Closed-walk bounds for the Γ-matrix Kitaev model on a bond-depleted simple cubic lattice, K = (2, 3, 3, 2)

Spins 3/2, each with five anticommuting Hermitian matrices Γ that square to 1, sit on an infinite simple cubic lattice with 1/4 of its bonds removed. Its 3D cell has four sites (A1, A2, B1, B2), and B1(1,1,0) is B1 shifted by (1,1,0) cells. Each cell's nine bonds form four symmetry classes:
class 1, K₁ = 2: A1–B1, A1–B1(1,1,0), A2–B2, A2–B2(−1,−1,0) (making chains)
class 2, K₂ = 3: A1–B1(0,1,0), A2–B2(0,−1,0) (making dimers)
class 3, K₃ = 3: A1–B2, A2–B1 (making dimers)
class 4, K₄ = 2: A1–A2(0,0,−1) (making dimers)
A site uses a different Γ for each of its bonds in H = Σ K ΓᵢΓⱼ. Bound the ground-state energy per site, e, without assuming a flux sector.

Bounds are rounded outwards (lower ones down, upper ones up), and any percentage after “over” down. Gaps come from the printed bounds.

Kitaev's mapping turns H into free Majorana fermions with conserved bond signs uᵢⱼ = −uⱼᵢ = ±1. For the best signs, e = −⟨|ε|⟩/2, averaged over the eigenvalues ε of Mᵢⱼ = iKuᵢⱼ. Row sums show |ε| ≤ 12. The moments μₙ = ⟨εⁿ⟩ count closed walks, and odd loops cancel against their reverses. Let w₁, w₂, w₃, w₄, w₅, w₆, w₇ be the mean product of iu around these loops, from −1 (π flux) to 1:
w₁: A1–B2–A2(0,1,0)–B1(0,1,0), one square a cell
w₂: A1–B1–A2–B2, two squares a cell
w₃: A1–B1–A2–B2–A2(0,1,0)–B1(0,1,0), four hexagons a cell
w₄: A1–A2(0,0,−1)–B2(0,0,−1)–A2(0,1,−1)–A1(0,1,0)–B1(0,1,0), two hexagons a cell
w₅: A1–B1–A2–B2–A2(1,1,0)–B1(1,1,0), two hexagons a cell
w₆: A2–B2–A2(1,1,0)–B2(1,0,0)–A2(1,0,0)–B2(0,−1,0), two hexagons a cell
w₇: A1–A2(0,0,−1)–B2(0,0,−1)–A2(1,1,−1)–A1(1,1,0)–B1(1,1,0), one hexagon a cell
With ΣK² = 30 at A1 and 26 at B1,
  μ₂ = 28
  μ₄ = 1374 + 162w₁ + 144w₂
  μ₆ = 80020 + 18468w₁ + 18576w₂ + 3888w₃ + 864w₄ + 864w₅ + 864w₆ + 192w₇
  μ₈ = 5101640 + 1710072w₁ + 1858464w₂ + 689472w₃ + 158976w₄ + 164736w₅ + 154368w₆ + 37888w₇ + 314784v
where −1 ≤ v ≤ 1 averages the 66 further loops a cell that 8 steps can trace.

Cauchy–Schwarz gives e ≥ −√μ₂/2 ≥ −2.6458. An even polynomial that touches t = |ε| from above at 4 and 7 uses more:
  116816 + 13605t² − 158t⁴ + t⁶ − 74536t = (t − 4)²(t − 7)²(149 + 22t + t²) ≥ 0.
Averaging gives 74536⟨|ε|⟩ ≤ 360684 − 7128w₁ − 4176w₂ + 3888w₃ + 864w₄ + 864w₅ + 864w₆ + 192w₇, which is at most 378660, at w₁ = −1, w₂ = −1, w₃ = 1, w₄ = 1, w₅ = 1, w₆ = 1 and w₇ = 1. So e ≥ −94665/37268 > −2.5402.

For a trial sector, take u = 1 along each bond as listed, but −1 on A1–B1(0,1,0), A2–B2(0,−1,0) and A2–B1, repeated in every cell. Then w₁ = −1, w₂ = −1, w₃ = 1, w₄ = 1, w₅ = 1, w₆ = 1 and w₇ = 1, and this sector has μ₄ = 1068 and μ₆ = 49648. Hölder's inequality gives e ≤ −√(μ₂³/μ₄)/2 ≤ −2.2668, and polynomials under |ε| of degree 8 and 32 give −2.4586 and −2.5227. An uncertified band sum is −2.5228.

Any even polynomial above |ε| on [0, 12] bounds e from below once every loop is given its worst flux. A linear program picks one of each degree, and Sturm's theorem checks it. The last two columns describe the uncertified optimum, and like the gap they use the loop relations.
degree | loop types | e ≥ | with loop relations | relative gap to −2.5227 | touches at t | w₁, w₂, w₃, w₄
2 | 0 | −2.6458 | −2.6458 | 4.9% | 5.3 | –
4 | 2 | −2.5993 | −2.5993 | 3.0% | 5.1, 12.0 | −1, −1
6 | 7 | −2.5395 | −2.5395 | 0.67% | 4.1, 7.3 | −1, −1, 1, 1
8 | 29 | −2.5395 | −2.5353 | 0.50% | 3.9, 7.1, 12.0 | −1, −1, 1, 1
10 | 141 | −2.5395 | −2.5260 | 0.13% | 3.3, 5.8, 8.1 | −1, −1, 1, 1
The 3822 loop relations at degree 10 are among the linear inequalities that follow when two loops' signs fix that of a third.

The best lower bound is the table's entry for degree 10 with loop relations, from a separate polynomial that isn't printed. So −2.5260 ≤ e ≤ −2.5227. At degree 10 with the loop relations, w₁ ≥ −0.96 would force e ≥ −2.5221, so over 98% of those squares have π flux; and w₂ ≥ −0.95 would force e ≥ −2.5225, so over 97% of those squares have π flux; and w₃ ≤ 0.95 would force e ≥ −2.5225, so over 97% of those hexagons have zero flux. Only w₁, w₂ and w₃ were tested in this way.